One electron on the bare nuclei of glycerol

The 14 nuclei of C₃H₈O₃ are fixed by this idealized Z-matrix, in bohr and degrees:
O1
C2 O1 2.7
C3 C2 2.9 O1 108
O4 C3 2.7 C2 109 O1 −60
C5 C3 2.9 C2 112 O1 180
O6 C5 2.7 C3 109 C2 180
H7 O1 1.85 C2 107 C3 180
H8 C2 2.05 O1 109 H7 −60
H9 C2 2.05 O1 107 H7 60
H10 C3 2.05 C2 111 O1 60
H11 O4 1.85 C3 104 C2 45
H12 C5 2.05 C3 111 C2 60
H13 C5 2.05 C3 111 C2 −60
H14 O6 1.85 C5 105 C3 −45
One nonrelativistic electron in ℝ³ has H = −½Δ − Σ Zᵢ/rᵢ in atomic units. We enclose the deepest levels of this ion, C₃H₈O₃⁴⁹⁺.

Bounds are rounded outwards (lower ones down, upper ones up). Percentages come from the printed numbers.

Near a nucleus Z, the other 13 attract by Φ + U₁ + U₂ + …, where the multipole Uₗ has the angular mean square (Mₗrˡ)²/(2l+1), so M₁ is the field. Its 1s level should be near e = −Z²/2 − Φ. Distances are shown rounded, but all sums use them unrounded.
O1: Φ = 6/2.7 + 6/4.53 + 8/5.28 + 6/7.13 + 8/9.09 + 1/1.85 + 1/3.89 + 1/3.84 + 1/5.03 + 1/4.24 + 2×1/7.75 + 1/8.90 ≈ 8.647, so e ≈ −40.647. The fields, 0.82 from C2, 0.29 from H7, 0.29 from C3, 0.29 from O4 and 9 more, combine to M₁ = 1.52; M₂ = 0.399 and M₃ = 0.163.
C2: Φ = 8/2.7 + 6/2.9 + 8/4.56 + 6/4.81 + 8/7.15 + 1/3.69 + 2×1/2.05 + 1/4.11 + 1/4.53 + 2×1/5.29 + 1/7.32 ≈ 11.378, so e ≈ −29.378. The fields, 1.1 from O1, 0.71 from C3, 0.38 from O4, 0.26 from C5 and 9 more, combine to M₁ = 1.27; M₂ = 0.337 and M₃ = 0.269.
C3: Φ = 8/4.53 + 2×6/2.9 + 8/2.7 + 8/4.56 + 1/6.13 + 1/4.09 + 1/4.12 + 1/2.05 + 1/3.62 + 2×1/4.11 + 1/4.56 ≈ 12.741, so e ≈ −30.741. The fields, 1.1 from O4, 0.71 from C2, 0.71 from C5, 0.39 from O1 and 9 more, combine to M₁ = 0.779; M₂ = 0.310 and M₃ = 0.289.
O4: Φ = 8/5.28 + 6/4.56 + 6/2.7 + 6/4.54 + 8/5.29 + 1/6.95 + 2×1/6.34 + 1/5.04 + 1/3.88 + 1/1.85 + 1/5.05 + 1/4.28 ≈ 9.775, so e ≈ −41.775. The fields, 0.82 from C3, 0.29 from H11, 0.29 from C5, 0.29 from C2 and 9 more, combine to M₁ = 1.70; M₂ = 0.379 and M₃ = 0.152.
C5: Φ = 8/7.13 + 6/4.81 + 6/2.9 + 8/4.54 + 8/2.7 + 1/8.47 + 1/5.29 + 1/5.35 + 1/4.02 + 1/6.08 + 2×1/2.05 + 1/3.65 ≈ 11.319, so e ≈ −29.319. The fields, 1.1 from O6, 0.71 from C3, 0.39 from O4, 0.26 from C2 and 9 more, combine to M₁ = 1.28; M₂ = 0.337 and M₃ = 0.271.
O6: Φ = 8/9.09 + 6/7.15 + 6/4.56 + 8/5.29 + 6/2.7 + 1/10.7 + 1/7.76 + 1/7.80 + 1/4.93 + 1/7.03 + 2×1/3.88 + 1/1.85 ≈ 8.521, so e ≈ −40.521. The fields, 0.82 from C5, 0.29 from H14, 0.29 from C3, 0.29 from O4 and 9 more, combine to M₁ = 1.69; M₂ = 0.353 and M₃ = 0.162.

Cutting space into disjoint balls and their exterior, with Neumann conditions, lowers every level. For a nucleus alone in a ball of radius d, the slopes of hydrogen's regular s and p solutions at Zd give floors, in units of Z²: O (d = 1) has its first two levels above −0.501×64 and −0.159×64; C (d = 0.9) has its first two levels above −0.504×36 and −0.183×36; H (d = 0.5) has no level under −3.056. In C3's ball the others attract by at most Σ Z/(distance − 0.9) ≈ 8/3.63 + 2×6/2 + 8/1.8 + 8/3.66 + 1/5.23 + 1/3.19 + 1/3.22 + 1/1.15 + 1/2.72 + 2×1/3.21 + 1/3.66, which rounds up to 17.8. The exterior's potential is harmonic, so it is lowest on some ball's surface. For each ball, here are that attraction, the floors under its first two levels, and the floor under the potential on its surface.
ball | others | first | second | surface
O1 | 12.0 | −44.1 | −22.2 | −20.0
C2 | 15.8 | −34.0 | −22.4 | −22.5
C3 | 17.8 | −36.0 | −24.4 | −24.5
O4 | 13.6 | −45.7 | −23.8 | −21.6
C5 | 15.7 | −33.9 | −22.3 | −22.4
O6 | 11.8 | −43.9 | −22.0 | −19.8
H11 (the worst H) | 15.1 | −18.2 | – | −17.1
So at most 6 levels lie under ρ = −24.5, set by C3's surface, and the ground energy is at least −45.7, against −1250 for the united atom.

With that count, Temple's lower bound lies about σ²/(−24.5 − e) under the energy of a trial function with variance σ². A plain 1s has σ² ≈ M₁²/Z² + 9M₂²/2Z⁴ + 45M₃²/Z⁶. The factor 1 + Σ Uₗ(1/(lZ²) + r/((l+1)Z)), over l ≤ L, cancels those multipoles and gains about 9M₁²/4Z⁴ + 15M₂²/2Z⁶ + 525M₃²/8Z⁸.
O1: σ² ≈ 1.52²/64 + 0.399²/910 + 0.163²/5825 ≈ 0.036, and with every remainder bounded it is at most 0.037, costing 0.037/16.1 = 0.0023. Polarizing gains 0.0013 + 4.6×10⁻⁶ + 1.0×10⁻⁷, and leaves σ² ≤ 0.00025, 1.9×10⁻⁵, 1.4×10⁻⁵ for L = 1, 2, 3.
C2: σ² ≈ 1.27²/36 + 0.337²/288 + 0.269²/1037 ≈ 0.045, and with every remainder bounded it is at most 0.046, costing 0.046/4.88 = 0.0094. Polarizing gains 0.0028 + 1.8×10⁻⁵ + 2.8×10⁻⁶, and leaves σ² ≤ 0.00059, 0.00018, 8.2×10⁻⁵ for L = 1, 2, 3.
C3: σ² ≈ 0.779²/36 + 0.310²/288 + 0.289²/1037 ≈ 0.017, and with every remainder bounded it is at most 0.018, costing 0.018/6.24 = 0.0029. Polarizing gains 0.0011 + 1.5×10⁻⁵ + 3.3×10⁻⁶, and leaves σ² ≤ 0.00044, 0.00012, 2.1×10⁻⁵ for L = 1, 2, 3.
O4: σ² ≈ 1.70²/64 + 0.379²/910 + 0.152²/5825 ≈ 0.045, and with every remainder bounded it is at most 0.046, costing 0.046/17.3 = 0.0027. Polarizing gains 0.0016 + 4.1×10⁻⁶ + 9.0×10⁻⁸, and leaves σ² ≤ 0.00024, 2.5×10⁻⁵, 2.0×10⁻⁵ for L = 1, 2, 3.
C5: σ² ≈ 1.28²/36 + 0.337²/288 + 0.271²/1037 ≈ 0.046, and with every remainder bounded it is at most 0.047, costing 0.047/4.82 = 0.0098. Polarizing gains 0.0028 + 1.8×10⁻⁵ + 2.9×10⁻⁶, and leaves σ² ≤ 0.00060, 0.00018, 8.5×10⁻⁵ for L = 1, 2, 3.
O6: σ² ≈ 1.69²/64 + 0.353²/910 + 0.162²/5825 ≈ 0.045, and with every remainder bounded it is at most 0.045, costing 0.045/16.0 = 0.0028. Polarizing gains 0.0016 + 3.6×10⁻⁶ + 1.0×10⁻⁷, and leaves σ² ≤ 0.00022, 2.5×10⁻⁵, 2.0×10⁻⁵ for L = 1, 2, 3.

Lehmann's method treats the 6 functions together: if (H−λ)(H−ρ) is negative on the span of m of them, m levels lie between λ and ρ. Terms between sites are bounded by Cauchy–Schwarz. This and Ritz's upper bounds take 0.9 s of interval arithmetic. The table has each level's enclosure without polarization, its widths before rounding as L grows, and the best enclosure.
level | near | L=0 | widths at L=1, 2, 3 | best | width/Φ
1 | O4 | [−41.7779, −41.7752] | 1×10⁻⁵, 1×10⁻⁶, 1×10⁻⁶ | [−41.776821, −41.776819] | 2×10⁻⁵%
2 | O1 | [−40.6490, −40.6467] | 2×10⁻⁵, 1×10⁻⁶, 7×10⁻⁷ | [−40.6479800, −40.6479792] | 9×10⁻⁶%
3 | O6 | [−40.5243, −40.5214] | 1×10⁻⁵, 1×10⁻⁶, 1×10⁻⁶ | [−40.522980, −40.522978] | 2×10⁻⁵%
4 | C3 | [−30.7434, −30.7405] | 7×10⁻⁵, 2×10⁻⁵, 3×10⁻⁶ | [−30.741639, −30.741634] | 4×10⁻⁵%
5 | C2 | [−29.3870, −29.3775] | 0.0001, 3×10⁻⁵, 2×10⁻⁵ | [−29.38040, −29.38038] | 0.0002%
6 | C5 | [−29.3284, −29.3187] | 0.0001, 4×10⁻⁵, 2×10⁻⁵ | [−29.32167, −29.32164] | 0.0003%

The O levels spread over at least 1.25, from O4 up to O6. The C levels spread over at least 1.41, from C3 up to C5. To more digits C5's e is in [−29.3187893, −29.3187892], so level 6 lies between 0.00285 and 0.00289 below it. The balls' −45.7 was 9.4% too low.